Ground state of 6 logarithmic charges on the real line beside 1 fixed charge

6 classical unit charges move on the real line, with the pair energy −ln|x − x′|. Each also has the energy U(x) = x²/2 − (3/2)x − 5 ln|x|, from a displaced harmonic trap and a charge 5 fixed at 0. Find the lowest energy E₀, and how many charges lie on each side of 0.

Bounds, including the cost of any other n, are rounded outwards (lower ones down, upper ones up). Gaps come from the printed bounds.

With the order fixed, and the number n of charges left of 0, every term is convex, so the energy lies above its tangent plane and a stationary point is that sector's minimum. Following Stieltjes, let y = Π(x − x_i). The force on x_i from the other mobile charges is y″/(2y′), and must equal U′ = x − 3/2 − 5/x. So xy″ + (−2x² + 3x + 10)y′ vanishes at all 6 zeros of y, and is a multiple of y. The leading power fixes the factor as −12x + λ, with λ still free.

Moving −12xy to the left leaves a tridiagonal eigenvalue problem for λ:
1 ↦ 12x
x ↦ 10x² + 3x + 10
x² ↦ 8x³ + 6x² + 22x
x³ ↦ 6x⁴ + 9x³ + 36x²
x⁴ ↦ 4x⁵ + 12x⁴ + 52x³
x⁵ ↦ 2x⁶ + 15x⁵ + 70x⁴
x⁶ ↦ 18x⁶ + 90x⁵
The leading minors of λ minus this matrix, by the three-term recursion, are
λ
λ² − 3λ − 120
λ³ − 9λ² − 322λ + 720
λ⁴ − 18λ³ − 529λ² + 4482λ + 28080
λ⁵ − 30λ⁴ − 625λ³ + 13638λ² + 74760λ − 561600
λ⁶ − 45λ⁵ − 455λ⁴ + 28053λ³ + 18310λ² − 2937960λ + 561600
λ⁷ − 63λ⁶ + 175λ⁵ + 41643λ⁴ − 374144λ³ − 5722380λ² + 39988080λ + 90979200

The last has 7 real roots. Each gives a y with a different n, as isolating its zeros in interval arithmetic shows, so every sector is covered. Σx and E use the unrounded zeros.
λ | Σx | zeros | n | E, at least
−21.571 | 19.785 | 1.518, 2.21, 2.89, 3.591, 4.347, 5.229 | 0 | −31.4980
−11.781 | 14.891 | −1.989, 1.813, 2.579, 3.33, 4.123, 5.035 | 1 | −32.698592
−1.855 | 9.927 | −2.405, −1.515, 2.161, 3.011, 3.86, 4.814 | 2 | −30.3479
8.33 | 4.835 | −2.716, −1.901, −1.204, 2.573, 3.532, 4.551 | 3 | −24.5539
18.865 | −0.433 | −2.978, −2.203, −1.56, −0.982, 3.072, 4.218 | 4 | −15.2860
29.811 | −5.905 | −3.211, −2.462, −1.847, −1.308, −0.816, 3.739 | 5 | −2.4135
41.2 | −11.6 | −3.424, −2.694, −2.099, −1.579, −1.114, −0.69 | 6 | 14.3169
Each sector attains its E, so −32.698592 ≤ E₀ ≤ −32.698591, with n = 1. Any other n costs at least 1.2 more. For n = 1, y ≈ x⁶ − 14.89x⁵ + 77.20x⁴ − 132.3x³ − 158.2x² + 757.5x − 642.9.

Cluster bounds, for comparison. Averaging over all subsets of m charges, E is 30/(m(m − 1)) times the mean energy of a subset in the weaker field tU, with t = (m − 1)/5. The same equation gives a subset's minimum. The last column is the gap per pair, relative to the unit coupling.
m | t | best positions | minimum | factor | lower bound | gap
2 | 1/5 | 2.016, 4.561 | −2.63919 | 15 | −39.588 | 46%
3 | 2/5 | −1.973, 2.595, 4.406 | −7.20707 | 5 | −36.036 | 22%
4 | 3/5 | −1.982, 2.176, 3.394, 4.72 | −13.86766 | 5/2 | −34.670 | 13%
5 | 4/5 | −1.987, 1.953, 2.888, 3.835, 4.908 | −22.37879 | 3/2 | −33.569 | 5.8%